A sum of squares for a p-wave superconductor on a tree of six sites

The c are fermion operators, and n = c†c. The number of particles is free. Enclose the lowest eigenvalue E₀ of
  (a) H = n₁ + n₂ + n₄ + n₅ + n₆ + (c₂c₁ + 2c₃c₂ + c₄c₃ + c₅c₃ + c₆c₃ − 2c†₁c₂ − c†₂c₃ − 2c†₃c₄ − 2c†₃c₅ − 2c†₃c₆ + h.c.)
  (b) H = −2n₄ − 2n₅ − 2n₆ + (2c₂c₁ + c₃c₂ + c₄c₃ + c₅c₃ + c₆c₃ − 2c†₁c₂ − 2c†₂c₃ − c†₃c₄ − c†₃c₅ − c†₃c₆ + h.c.)

Bounds are rounded outwards (lower ones down, upper ones up). Unless stated otherwise, percentages come from the rounded numbers as printed.

(a) The aim is to write the energy as a constant plus squares A†A, whose means cannot be negative. H is unchanged by complex conjugation and the site permutations (4 5 6) and (4 5). Average the ground state over the group that these generate, and write ≃ between operators that then have equal means. Then H ≃ n₁ + n₂ + 3n₄ + 2c₂c₁ + 4c₃c₂ + 6c₄c₃ − 4c†₁c₂ − 2c†₂c₃ − 12c†₃c₄. Take
  A₁ = 3c₁ − 3c₂ + c₃ − c†₃
    A₁†A₁ = 1 + 9n₁ + 9n₂ − (3c₃c₁ − 3c₃c₂ + 9c†₁c₂ − 3c†₁c₃ + 3c†₂c₃ + h.c.) ≃ 1 + 9n₁ + 9n₂ − 6c₃c₁ + 6c₃c₂ − 18c†₁c₂ + 6c†₁c₃ − 6c†₂c₃
  A₂ = 6c₁ − 5c₂ − c₃ + 6c†₁ + 7c†₂ + 3c†₃
    A₂†A₂ = 94 − 24n₂ − 8n₃ + (72c₂c₁ + 24c₃c₁ − 8c₃c₂ − 72c†₁c₂ − 24c†₁c₃ − 16c†₂c₃ + h.c.) ≃ 94 − 24n₂ − 8n₃ + 144c₂c₁ + 48c₃c₁ − 16c₃c₂ − 144c†₁c₂ − 48c†₁c₃ − 32c†₂c₃
  A₃ = 7c₃ − 3c₄ − 9c₅ − 2c†₂ + 3c†₃ + 2c†₄ + 2c†₅ + 2c†₆
    A₃†A₃ = 25 − 4n₂ + 40n₃ + 5n₄ + 77n₅ − 4n₆ + (14c₃c₂ − 6c₄c₂ − 18c₅c₂ + 23c₄c₃ + 41c₅c₃ + 14c₆c₃ + 12c₅c₄ − 6c₆c₄ − 18c₆c₅ + 6c†₂c₃ + 4c†₂c₄ + 4c†₂c₅ + 4c†₂c₆ − 27c†₃c₄ − 69c†₃c₅ − 6c†₃c₆ + 23c†₄c₅ − 4c†₄c₆ − 4c†₅c₆ + h.c.) ≃ 25 − 4n₂ + 40n₃ + 78n₄ + 28c₃c₂ − 48c₄c₂ + 156c₄c₃ + 12c†₂c₃ + 24c†₂c₄ − 204c†₃c₄ + 30c†₄c₅
  A₄ = 4c₂ − c₃ + 2c†₂ + 6c†₃ + 2c†₄ + 2c†₅ + 2c†₆
    A₄†A₄ = 52 + 12n₂ − 35n₃ − 4n₄ − 4n₅ − 4n₆ + (26c₃c₂ + 8c₄c₂ + 8c₅c₂ + 8c₆c₂ − 2c₄c₃ − 2c₅c₃ − 2c₆c₃ − 16c†₂c₃ − 4c†₂c₄ − 4c†₂c₅ − 4c†₂c₆ − 12c†₃c₄ − 12c†₃c₅ − 12c†₃c₆ − 4c†₄c₅ − 4c†₄c₆ − 4c†₅c₆ + h.c.) ≃ 52 + 12n₂ − 35n₃ − 12n₄ + 52c₃c₂ + 48c₄c₂ − 12c₄c₃ − 32c†₂c₃ − 24c†₂c₄ − 72c†₃c₄ − 24c†₄c₅
Let W = 8A₁†A₁ + A₂†A₂ + 3A₃†A₃ + 3A₄†A₄, and compare it with the energy term by term:
operator | coefficient in W | in 72H
c†₁c₂ | 8·(−18) − 144 = −288 | −288
c†₂c₃ | 8·(−6) − 32 + 3·12 + 3·(−32) = −140 | −144
c†₃c₄ | 3·(−204) + 3·(−72) = −828 | −864
c₂c₁ | 144 | 144
c₃c₂ | 8·6 − 16 + 3·28 + 3·52 = 272 | 288
c₄c₃ | 3·156 + 3·(−12) = 432 | 432
n₁ | 8·9 = 72 | 72
n₂ | 8·9 − 24 + 3·(−4) + 3·12 = 72 | 72
n₄ | 3·78 + 3·(−12) = 198 | 216
c†₁c₃ | 8·6 − 48 = 0 | 0
c₃c₁ | 8·(−6) + 48 = 0 | 0
n₃ | −8 + 3·40 + 3·(−35) = 7 | 0
c†₄c₅ | 3·30 + 3·(−24) = 18 | 0
c₄c₂ | 3·(−48) + 3·48 = 0 | 0
c†₂c₄ | 3·24 + 3·(−24) = 0 | 0
1 | 8 + 94 + 3·25 + 3·52 = 333 | 0
So 72H ≃ W − 333 − 7n₃ + 18n₄ + 16c₃c₂ − 4c†₂c₃ − 36c†₃c₄ − 18c†₄c₅. As ⟨W⟩ ≥ 0 and products of n's have means in [0, 1] and the other terms in [−½, ½], E₀ ≥ (−333 − 7 − 8 − 2 − 18 − 9)/72 = −377/72 ≥ −5.2362.

For an upper bound, take the state (unnormalized; a ket lists its sites' occupations, and its own creation operators stand in the order of those sites):
  4|000000⟩ − 2|110000⟩ − 6|101000⟩ − 3|100100⟩ − 3|100010⟩ − 3|100001⟩ − 7|011000⟩ − 3|010100⟩ − 3|010010⟩ − 3|010001⟩ on sites 1, 2, 3, 4, 5 and 6, with ⟨c†₁c₂⟩ = 23/53, ⟨c†₂c₃⟩ = 4/53, ⟨c†₃c₄⟩ = ⟨c†₃c₅⟩ = ⟨c†₃c₆⟩ = 13/53, ⟨c₂c₁⟩ = −8/159, ⟨c₃c₂⟩ = −28/159, ⟨c₄c₃⟩ = ⟨c₅c₃⟩ = ⟨c₆c₃⟩ = 0, ⟨n₁⟩ = 67/159, ⟨n₂⟩ = 80/159, ⟨n₄⟩ = ⟨n₅⟩ = ⟨n₆⟩ = 6/53
This gives −4·(23/53) − 2·(4/53) − 12·(13/53) = −256/53 from the hopping, 2·(−8/159) + 4·(−28/159) = −128/159 from the pairing and 67/159 + 80/159 + 3·(6/53) = 67/53 from the site terms. So ⟨H⟩ = −695/159 ≤ −4.3710.

Hence −5.2362 ≤ E₀ ≤ −4.3710, a gap of 15% of the energy that the trial state gains by hopping and pairing (5.635). Numerically (uncertified) E₀ ≈ −4.7517, so the lower bound has 56% of the slack. Of the unrounded lower bound's slack in the ground state, in shares rounded to add up, the squares in turn hold 3%, 10%, 5%, 3%, and the leftover terms 79%.

(b) Average as before. Then H ≃ −6n₄ + 4c₂c₁ + 2c₃c₂ + 6c₄c₃ − 4c†₁c₂ − 4c†₂c₃ − 6c†₃c₄. Take
  A₁ = 4c₁ − 4c₂ + c₃ + 4c†₁ + 4c†₂ + c†₃
    A₁†A₁ = 33 + (32c₂c₁ − 8c₃c₂ − 32c†₁c₂ − 8c†₂c₃ + h.c.) ≃ 33 + 64c₂c₁ − 16c₃c₂ − 64c†₁c₂ − 16c†₂c₃
  A₂ = 2c₃ − c₅ + 2c†₃ + 5c†₆
    A₂†A₂ = 29 + n₅ − 25n₆ + (2c₅c₃ + 10c₆c₃ − 5c₆c₅ − 2c†₃c₅ − 10c†₃c₆ + h.c.) ≃ 29 − 24n₄ + 24c₄c₃ − 24c†₃c₄
  A₃ = c₂ − c₃ + c†₂ + c†₃
    A₃†A₃ = 2 + (2c₃c₂ − 2c†₂c₃ + h.c.) ≃ 2 + 4c₃c₂ − 4c†₂c₃
Let W = A₁†A₁ + 4A₂†A₂ + 12A₃†A₃:
operator | in W | in 16H
c†₁c₂ | −64 | −64
c†₂c₃ | −16 + 12·(−4) = −64 | −64
c†₃c₄ | 4·(−24) = −96 | −96
c₂c₁ | 64 | 64
c₃c₂ | −16 + 12·4 = 32 | 32
c₄c₃ | 4·24 = 96 | 96
n₄ | 4·(−24) = −96 | −96
1 | 33 + 4·29 + 12·2 = 173 | 0
So 16H ≃ W − 173. As ⟨W⟩ ≥ 0, E₀ ≥ −173/16 = −10.8125.

For an upper bound, take the state:
  |010110⟩ − |010101⟩ + |010011⟩ + |001110⟩ − |001101⟩ + |001011⟩ + 4|000111⟩ − 4|110111⟩ − 4|101111⟩ − 4|011111⟩ on sites 1, 2, 3, 4, 5 and 6, with ⟨c†₁c₂⟩ = 8/35, ⟨c†₂c₃⟩ = 19/70, ⟨c†₃c₄⟩ = ⟨c†₃c₅⟩ = ⟨c†₃c₆⟩ = 2/35, ⟨c₂c₁⟩ = ⟨c₃c₂⟩ = −8/35, ⟨c₄c₃⟩ = ⟨c₅c₃⟩ = ⟨c₆c₃⟩ = −2/35, ⟨n₄⟩ = ⟨n₅⟩ = ⟨n₆⟩ = 34/35
This gives −4·(8/35) − 4·(19/70) − 6·(2/35) = −82/35 from the hopping, 6·(−8/35) + 6·(−2/35) = −12/7 from the pairing and −6·(34/35) = −204/35 from the site terms. So ⟨H⟩ = −346/35 ≤ −9.8857.

Hence −10.8125 ≤ E₀ ≤ −9.8857, a gap of 23% of the energy that the trial state gains by hopping and pairing (4.057). Numerically E₀ ≈ −10.5388, so the upper bound has 70% of the slack. The squares hold 4%, 96%, 0%.